Two qubits with YY coupling, and two modes with anisotropic and quadrature coupling

With Pauli matrices X, Y, Z and untruncated oscillators a and b, in units of a's quantum,
H = 0.5Z₁ + Z₂ + 0.5Y₁Y₂ + a†a + 1.5b†b + [(0.5(X₁ + X₂) − 0.25i(Y₁ + Y₂))a† + h.c.] + [0.3i(Y₁ − Y₂)b† + h.c.].
Bound the ground energy E from below, by sums of squares and by constraints on the ground state's moments.

Bounds are rounded outwards (lower ones down, upper ones up). Gaps and percentages come from the printed numbers, unless stated otherwise.

H is real and commutes with Z₁Z₂(−1)^(a†a + b†b). A Ritz state with up to 10 quanta gives E ≤ −1.84785290, which is S ≈ 0.267 below the uncoupled level at −1.581. Dropping the squares A†A with A = 0.5(X₁ + X₂) − 0.25i(Y₁ + Y₂) + a and 1.5A†A with A = 0.2i(Y₁ − Y₂) + b leaves −0.745 + 0.25Z₁ + 0.75Z₂ − 0.5X₁X₂ + 0.495Y₁Y₂, so E ≥ −2.1557, a gap of 1.2 S.

Any other squares A†A may be dropped too, if what remains acts on the qubits alone. Letting A combine a, a†, b, b† and qubit operators of the same symmetry gives −1.8830, closing 89% of that gap. Further terms in A, the best pair first, with the runners-up in brackets:
Z₁Z₂a and Z₁Z₂a†: −1.8621, 95% closed (in their place, the pair with Z₁a would reach about −1.8662 and that with Y₁Y₂a −1.8680).
Z₁b and Z₁b†: −1.8553, 98% closed (in their place, the pair with Z₂b would reach about −1.8564 and that with Z₁Z₂b −1.8568).
Z₁Z₂b and Z₁Z₂b†: −1.8537, 98% closed (in their place, the pair with Z₂b would reach about −1.8538 and that with Y₁Y₂a −1.8546).

Pruned and rounded, such a certificate is H = R + Σ Qᵢⱼvᵢ†vⱼ, with Q positive semidefinite and given by its lower triangle:
v = (X₁, iY₁, Z₁X₂, iZ₁Y₂, a, a†, Z₁b, Z₁b†, Z₁Z₂a, Z₁Z₂a†),
Q = [0.554; −0.263, 0.147; −0.133, 0.007, 0.353; 0.257, −0.06, −0.487, 0.706; 0.435, −0.265, 0.038, 0.048, 0.533; 0.065, −0.015, −0.038, 0.048, −0.006, 0.029; 0.243, −0.047, 0.073, −0.218, −0.003, 0.096, 1.466; −0.057, 0.047, −0.073, 0.082, −0.096, 0.003, 0, 0.034; 0.049, 0.016, −0.306, 0.41, −0.015, −0.009, −0.004, 0.078, 0.411; 0.049, −0.016, −0.056, 0.09, 0.009, 0.015, −0.078, 0.004, 0.006, 0.027].
Expanding reproduces H's terms with oscillators, for example:
X₁a: 0.435 + 0.065 = 0.5
iY₁a: 0.265 − 0.015 = 0.25
X₂a: 0.41 + 0.09 = 0.5
iY₂a: 0.306 − 0.056 = 0.25
iY₁b: −0.243 − 0.057 = −0.3
iY₂b: 0.218 + 0.082 = 0.3
a†a: 0.533 + 0.029 + 0.411 + 0.027 = 1
b†b: 1.466 + 0.034 = 1.5
X₁b: −0.047 + 0.047 = 0
X₂b: 0.073 − 0.073 = 0
What remains is R = −1.85 − 0.026(Z₁ − Z₂) − 0.014(X₁X₂ + Y₁Y₂) − 0.03Z₁Z₂, whose lowest eigenvalue gives E ≥ −1.88. This short version closes 90% of the first gap.

Allowing every A that is linear in the oscillators is the same as minimizing ⟨H⟩ over moments of degree 2 with all ⟨A†A⟩ ≥ 0, and gives −1.8510. An eigenstate also has ⟨[H, O]⟩ = 0, which that optimum violates. Of the most violated cases, these four gain most, with shares from unrounded bounds:
[H, X₁Z₂a] = −0.5Z₂ + 0.25(X₁X₂ − Z₁Z₂) − 0.5iX₁Y₂ − X₁Z₂a + iY₁Z₂a − 0.5(X₁X₂a² − X₁X₂a†a − Z₁Z₂a² + Z₁Z₂a†a) − i(X₁Y₂a² + X₁Y₂a†a) − 0.6(X₁X₂ab − X₁X₂b†a + Z₁Z₂ab − Z₁Z₂b†a) has the mean −0.013. Imposed alone, it closes 1.7% of what is left.
[H, X₁a] = −0.5 − 0.25Z₁ − 0.5X₁X₂ + 0.25iX₁Y₂ − X₁a + iY₁a − iZ₁Y₂a + 0.5(Z₁a² − Z₁a†a) − 0.6(Z₁ab − Z₁b†a) has the mean 0.0099. Imposed alone, it closes 1.7% of what is left.
[H, iY₁a] = −0.25 − 0.5Z₁ − 0.5iY₁X₂ − 0.25Y₁Y₂ + X₁a − iY₁a − Z₁a² − Z₁a†a has the mean 0.015. Imposed alone, it closes under 1% of what is left.
[H, Z₁X₂a] = −0.5Z₁ + 0.25(X₁X₂ − Z₁Z₂) − 0.5iY₁X₂ − Z₁X₂a + 2iZ₁Y₂a − 0.5(X₁X₂a² − X₁X₂a†a − Z₁Z₂a² + Z₁Z₂a†a) − i(Y₁X₂a² + Y₁X₂a†a) + 0.6(X₁X₂ab − X₁X₂b†a + Z₁Z₂ab − Z₁Z₂b†a) has the mean −0.011. Imposed alone, it closes under 1% of what is left.
A ground state has ⟨O†[H, O]⟩ ≥ 0 as well, since O cannot lower its energy. The cases that limit the fourth moments are
O = a²: ⟨X₁a†²a + X₂a†²a − 0.5i(Y₁a†²a + Y₂a†²a) + 2a†²a²⟩ ≤ 0.
O = ab: ⟨0.3i(Y₁a†b†a − Y₂a†b†a) + 0.5(X₁a†b†b + X₂a†b†b) − 0.25i(Y₁a†b†b + Y₂a†b†b) + 2.5a†b†ab⟩ ≤ 0.
O = b²: ⟨0.6i(Y₁b†²b − Y₂b†²b) + 3b†²b²⟩ ≤ 0.

In the table O runs over the products whose commutator fits the degree, and ⟨Oᵢ†[H, Oⱼ]⟩ is a positive matrix.
constraints | moments | lower bound | gap/S | time
degree 2: squares | 65 | −1.8510 | 0.012 | 20 ms
and [H, O] | 65 | −1.8490 | 0.0043 | 20 ms
and O†[H, O] | 65 | −1.8490 | 0.0043 | 40 ms
degree 4: squares alone | 291 | −1.8510 | 0.012 | 0.2 s
and O†[H, O] for O = a², ab, b² | 291 | −1.847911 | 2.2e-4 | 0.2 s
and [H, O] | 291 | −1.847870 | 6.4e-5 | 0.2 s
and O†[H, O] | 291 | −1.84785291* | 3.7e-8 | 0.8 s
*Proved, but the solver was too inaccurate to tell whether these constraints give more.
Squares of degree 4 alone gain nothing, as their quartic terms cannot cancel. The solver's residuals are bounded with the ground state's ‖aᵏψ‖ ≤ 1.5ᵏ and ‖bᵏψ‖ ≤ 0.4ᵏ, which follow from taking those powers for O. Maximizing ⟨H⟩ under the last row's constraints gives E ≤ −1.8478513 with no trial state.

With ⟨H⟩ held below the Ritz bound, the sixth row encloses these moments of the equal mixture of ground states:
moment | first row's optimum (uncertified) | proved
⟨Z₁⟩ | −0.687 | [−0.6957, −0.6954]
⟨Z₂⟩ | −0.781 | [−0.7870, −0.7868]
⟨Y₁Y₂⟩ | −0.411 | [−0.4095, −0.4093]
⟨X₁a⟩ | −0.403 | [−0.3827, −0.3824]
⟨iY₁a⟩ | 0.130 | [0.1282, 0.1284]
⟨X₂a⟩ | −0.319 | [−0.3049, −0.3046]
⟨iY₂a⟩ | 0.058 | [0.0613, 0.0614]
⟨iY₁b⟩ | 0.169 | [0.1722, 0.1724]
⟨iY₂b⟩ | −0.149 | [−0.1517, −0.1515]